Two-electron density-matrix bounds for tetrafluoroethylene (C₂F₄), (12e, 12o)

The model geometry is planar D2h, with these bond lengths in Å: C1–F1, C1–F2, C2–F3, C2–F4 1.32; C1–C2 1.33. Angle: F1–C1–C2 124°. H is the Coulomb Hamiltonian of 12 electrons in the 12 natural orbitals of a ¹Ag CASSCF/def2-SVP solution, with 18 inner orbitals (4 ag, 1 b₁g, 1 b₂g, 3 b₃g, 1 au, 4 b₁u, 3 b₂u, 1 b₃u) kept full. This finite model is defined by its integrals in double precision, and its lower bounds say nothing about the continuum.

Orbitals (D2h labels; main atomic weights):
1 (ag): σ(C1–C2); C 2s 56%, F 2p 29%
2 (b₁u): σ(C–F); F 2p 67%, C 2s 18%
3 (b₂u): σ(C–F); F 2p 68%, C 2p 29%
4 (b₃g): σ(C–F); F 2p 74%, C 2p 23%
5 (ag): σ(C1–C2); C 2p 53%, F 2p 43%
6 (b₃u): π(C1–C2); C 2p 96%
7 (b₂g): π*(C1–C2); C 2p 88%, F 2p 9%
8 (b₁u): σ*(C1–C2); C 2s 71%, F 2p 21%
9 (ag): σ*(C–F); C 2s 34%, C 2p 25%, F 2p 24%
10 (b₂u): σ*(C–F); C 2p 53%, F 2p 26%, non-valence 13%
11 (b₃g): σ*(C–F); C 2p 63%, F 2p 18%, non-valence 11%
12 (b₁u): σ*(C1–C2); C 2p 68%, F 2p 8%, non-valence 12%

The determinant Φ with occupations |222222000000⟩ lies at −473.0319 hartree. E is H's lowest singlet eigenvalue, in millihartree (mEh) from there, and −E will be called the correlation energy. How closely does each positivity condition bound E, and what does it forbid?

Energy bounds are rounded outwards (lower ones down, upper ones up). The gaps and percentages that follow come from the printed numbers, and are rounded down where marked ≥.

⟨H⟩ is linear in the one- and two-electron density matrices (the moments), so its minimum under conditions that every state obeys is a lower bound, here certified in interval arithmetic. The minimizing moments are called the optimum. With annihilators a, occupations n = a†a and their total N, ⟨B†B⟩ ≥ 0 for any linear combination B of monomials aa (D), a†a† (Q) or a†a (G). For aaa (T1) or a†aa (T2), the three-electron terms cancel in ⟨B†B + BB†⟩ ≥ 0. The moments are spin-invariant, and obey the sum rules ⟨X(N − 12)⟩ = ⟨XS_z⟩ = 0 for X = 1 or a†a. So the 12 electrons form 21 singlet and 45 triplet pairs, as do the 12 holes. The 912 distinct moments fill blocks of these sizes.
operators | Ag | B₁g | B₂g | B₃g | Au | B₁u | B₂u | B₃u
D, Q, spin 0 | 20 | 4 | 6 | 12 | 4 | 14 | 12 | 6
D, Q, spin 1 | 8 | 4 | 6 | 12 | 4 | 14 | 12 | 6
G, spin 0 | 28 | 8 | 12 | 24 | 8 | 28 | 24 | 12
G, spin 1 | 28 | 8 | 12 | 24 | 8 | 28 | 24 | 12
T1, spin 1/2 | 95 | 48 | 53 | 90 | 48 | 95 | 90 | 53
T1, spin 3/2 | 31 | 24 | 21 | 34 | 24 | 31 | 34 | 21
T2, spin 1/2 | 288 | 144 | 160 | 272 | 144 | 288 | 272 | 160
T2, spin 3/2 | 126 | 72 | 74 | 124 | 72 | 126 | 124 | 74

H couples Φ by V = 158 mEh to a function with occupations |222220200000⟩ that lies Δ = 772 above it, so those two alone reach about Δ/2 − √(V² + Δ²/4) = −31. Full CI (29,248 ¹Ag functions) gives a state Ψ with the leading weights |222222000000⟩ 0.913, |222220200000⟩ 0.027, |122221110000⟩ 0.0052, |222211100001⟩ 0.0037, |221122000110⟩ 0.0027, |221122011000⟩ 0.0023 and occupations 1.983, 1.980, 1.978, 1.977, 1.976, 1.925, 0.073, 0.031, 0.024, 0.022, 0.017, 0.015. Ψ proves E ≤ −168.484 and is numerically exact, so a lower bound's gap to that is its own slack. Among cheaper upper bounds, CISD (125 functions) gives −157.2, CISDT (835 functions) gives −157.9 and CISDTQ (3,790 functions) gives −168.12.

In the ladder, Pauli caps each spin orbital at one electron. An eigenvalue is the least value of a condition's mean square over B with coefficients of norm 1, and the last column has those below −10⁻⁵ of the next two conditions, at each optimum.
conditions | E ≥ | gap | gap over −E | seconds | eigenvalues
D | −10868 | 10699.516 | 6350% | 0.4 | Q −4.3, G −26
D+Pauli | −8131 | 7962.516 | 4726% | 0.5 | Q −1.0, G −8.2
DQ | −3554 | 3385.516 | 2009% | 0.7 | G −5.0, T1 −0.50
DG | −200.7 | 32.216 | 19% | 0.9 | Q −0.046, T1 −0.042
DQG | −195.4 | 26.916 | 16% | 1.0 | T1 −0.011, T2 −0.014
DQG+T1 | −176.56 | 8.076 | 4.8% | 3.0 | T2 −0.0032
DQG+T2 | −168.964 | 0.480 | 0.28% | 24 | –
DQG+T1+T2 | −168.964 | 0.480 | 0.28% | 25 | –

D alone lets orbital 2 [σ(C–F)] hold 5.13 electrons, and Pauli closes 26% of the D gap.

The D+Pauli optimum violates Q, for example on orbitals 2, 4 [σ(C–F)]. For B = a†₂↑a†₄↑, B†B = (1−n₂↑)(1−n₄↑) = 1 − n₂↑ − n₄↑ + n₂↑n₄↑ has the rounded mean 0.000 in Ψ, but −0.884 in that optimum. In all, Q closes 57% of the D+Pauli gap. Imposing this inequality alone gains next to nothing. All of Q on these 2 orbitals gives E ≥ −8076, or 1.2% of the gain from Q.

The DQ optimum violates G, for example on orbitals 6 [π(C1–C2)] and 7 [π*(C1–C2)]. For B = a†₆↑a₇↑, B†B = (1−n₆↑)n₇↑ = n₇↑ − n₆↑n₇↑ has the mean 0.034 in Ψ, but −1.617 in that optimum. In all, G closes 99.2% of the DQ gap. Imposing this inequality alone gains next to nothing. All of G on these 2 orbitals gains next to nothing.

The DG optimum violates Q, for example on orbitals 3 [σ(C–F)], 6 [π(C1–C2)] and 7 [π*(C1–C2)]. Take B₁ = a†₇↑a†₇↓, B₂ = a†₆↑a†₆↓ and B₃ = a†₃↑a†₃↓.
rounded mean of | Ψ | DG
B₁†B₁ = (1−n₇↑)(1−n₇↓) = 1 − n₇↑ − n₇↓ + n₇↑n₇↓ | 0.956 | 0.954
B₂†B₂ = (1−n₆↑)(1−n₆↓) = 1 − n₆↑ − n₆↓ + n₆↑n₆↓ | 0.030 | 0.029
B₃†B₃ = (1−n₃↑)(1−n₃↓) = 1 − n₃↑ − n₃↓ + n₃↑n₃↓ | 0.003 | 0.003
B₁†B₂ = a₇↓a₇↑a†₆↑a†₆↓ = a†₆↑a†₆↓a₇↓a₇↑ | −0.166 | −0.170
B₁†B₃ = a₇↓a₇↑a†₃↑a†₃↓ = a†₃↑a†₃↓a₇↓a₇↑ | −0.001 | −0.021
B₂†B₃ = a₆↓a₆↑a†₃↑a†₃↓ = a†₃↑a†₃↓a₆↓a₆↑ | 0.001 | −0.013
For B = B₁ + 4B₂ + 4B₃, the last column gives ⟨B†B⟩ = 0.954 + 16×0.029 + 16×0.003 − 8×0.170 − 8×0.021 − 32×0.013 = −0.478, against 0.180 in Ψ. In all, Q closes 16% of the DG gap. Imposing this 3×3 block alone gains next to nothing. All of Q on these 3 orbitals gains next to nothing.

The DQG optimum violates T1, for example on orbitals 2 [σ(C–F)], 6 [π(C1–C2)] and 7 [π*(C1–C2)]. Take B₁ = a₇↑a₂↓a₂↑ and B₂ = a₇↑a₆↓a₆↑ (braces are anticommutators).
rounded mean of | Ψ | DQG
{B₁†, B₁} = n₂↑n₂↓n₇↑ + (1−n₂↑)(1−n₂↓)(1−n₇↑) = 1 − n₂↑ − n₂↓ − n₇↑ + n₂↑n₂↓ + n₂↑n₇↑ + n₂↓n₇↑ | 0.0374 | 0.0315
{B₂†, B₂} = n₆↑n₆↓n₇↑ + (1−n₆↑)(1−n₆↓)(1−n₇↑) | 0.0014 | −0.0007
{B₁†, B₂} = [n₇↑ + (1−n₇↑)]a†₂↑a†₂↓a₆↓a₆↑ = a†₂↑a†₂↓a₆↓a₆↑ | 0.0021 | 0.0107
The last column's −0.0007 for B₂ is already impossible, and the cross term makes it worse. For B = B₁ − 2B₂, ⟨B†B + BB†⟩ = 0.0315 − 4×0.0007 − 4×0.0107 = −0.0141, against 0.0346 in Ψ. In all, T1 closes 70% of the DQG gap. Imposing this 2×2 block alone gains next to nothing. All of T1 on these 3 orbitals gains next to nothing.

The DQG optimum violates T2, for example on orbitals 1, 5 [σ(C1–C2)], 6 [π(C1–C2)] and 10 [σ*(C–F)]. Take B₁ = a†₆↓a₁₀↑a₅↑ and B₂ = a†₆↓a₁₀↑a₁↑.
rounded mean of | Ψ | DQG
{B₁†, B₁} = n₅↑(1−n₆↓)n₁₀↑ + (1−n₅↑)n₆↓(1−n₁₀↑) = n₆↓ − n₅↑n₆↓ + n₅↑n₁₀↑ − n₆↓n₁₀↑ | 0.0083 | 0.0032
{B₂†, B₂} = n₁↑(1−n₆↓)n₁₀↑ + (1−n₁↑)n₆↓(1−n₁₀↑) | 0.0047 | −0.0001
{B₁†, B₂} = [(1−n₆↓)n₁₀↑ − n₆↓(1−n₁₀↑)]a†₅↑a₁↑ = −(n₆↓ − n₁₀↑)a†₅↑a₁↑ | 0.0013 | 0.0035
The last column's −0.0001 for B₂ is already impossible, and the cross term makes it worse. For B = B₁ − B₂, ⟨B†B + BB†⟩ = 0.0032 − 0.0001 − 2×0.0035 = −0.0039, against 0.0104 in Ψ. In all, T2 closes 98% of the DQG gap. Imposing this 2×2 block alone gains next to nothing. All of T2 on these 4 orbitals gives E ≥ −195.1, or 1.1% of the gain from T2.

T2 closes 94% of the DQG+T1 gap. Its eigenvalue −0.0032 at that optimum belongs to B = 0.23 a†₇↑a₈↑a₆↑ + 0.20 a†₇↓a₈↓a₆↑ + 0.17 a†₁↓a₅↓a₅↑ − 0.16 a†₈↓a₁₀↓a₄↑ + 0.16 a†₂↓a₄↓a₃↑ + …

The optima's moments, here and above, are uncertified. In this selection, n with no arrow counts both spins, and S is an orbital's spin.
rounded mean of | Ψ | DQG+T1+T2 | DQG+T1 | DQG | DQ
n₁ | 1.983 | 1.983 | 1.982 | 1.976 | 1.000
n₂ | 1.980 | 1.980 | 1.979 | 1.974 | 1.000
n₃ | 1.978 | 1.978 | 1.977 | 1.975 | 1.000
n₄ | 1.977 | 1.977 | 1.975 | 1.975 | 1.000
n₅ | 1.976 | 1.976 | 1.973 | 1.975 | 1.000
n₆ | 1.925 | 1.925 | 1.920 | 1.914 | 1.000
n₇ | 0.073 | 0.074 | 0.076 | 0.084 | 1.000
n₈ | 0.031 | 0.031 | 0.035 | 0.034 | 1.000
n₉ | 0.024 | 0.024 | 0.025 | 0.027 | 1.000
n₁₀ | 0.022 | 0.022 | 0.025 | 0.028 | 1.000
n₁₁ | 0.017 | 0.017 | 0.016 | 0.018 | 1.000
n₁₂ | 0.015 | 0.015 | 0.016 | 0.019 | 1.000
a†₇↑a†₇↓a₆↓a₆↑ | −0.166 | −0.166 | −0.166 | −0.166 | −0.109
a†₁₀↑a†₁₀↓a₃↓a₃↑ | −0.033 | −0.033 | −0.040 | −0.038 | −1.459
a†₁₀↑a†₁₀↓a₄↓a₄↑ | −0.030 | −0.030 | −0.032 | −0.040 | 1.335
S₆·S₇ | −0.005 | −0.005 | −0.005 | −0.005 | 1.588
S₁·S₆ | −0.005 | −0.005 | −0.005 | −0.008 | 0.008

So −168.964 ≤ E ≤ −168.484. CISD provably holds at least 157.2/195.4 ≥ 80.4% of the correlation energy by DQG, and 157.2/168.964 ≥ 93.0% by DQG+T1+T2.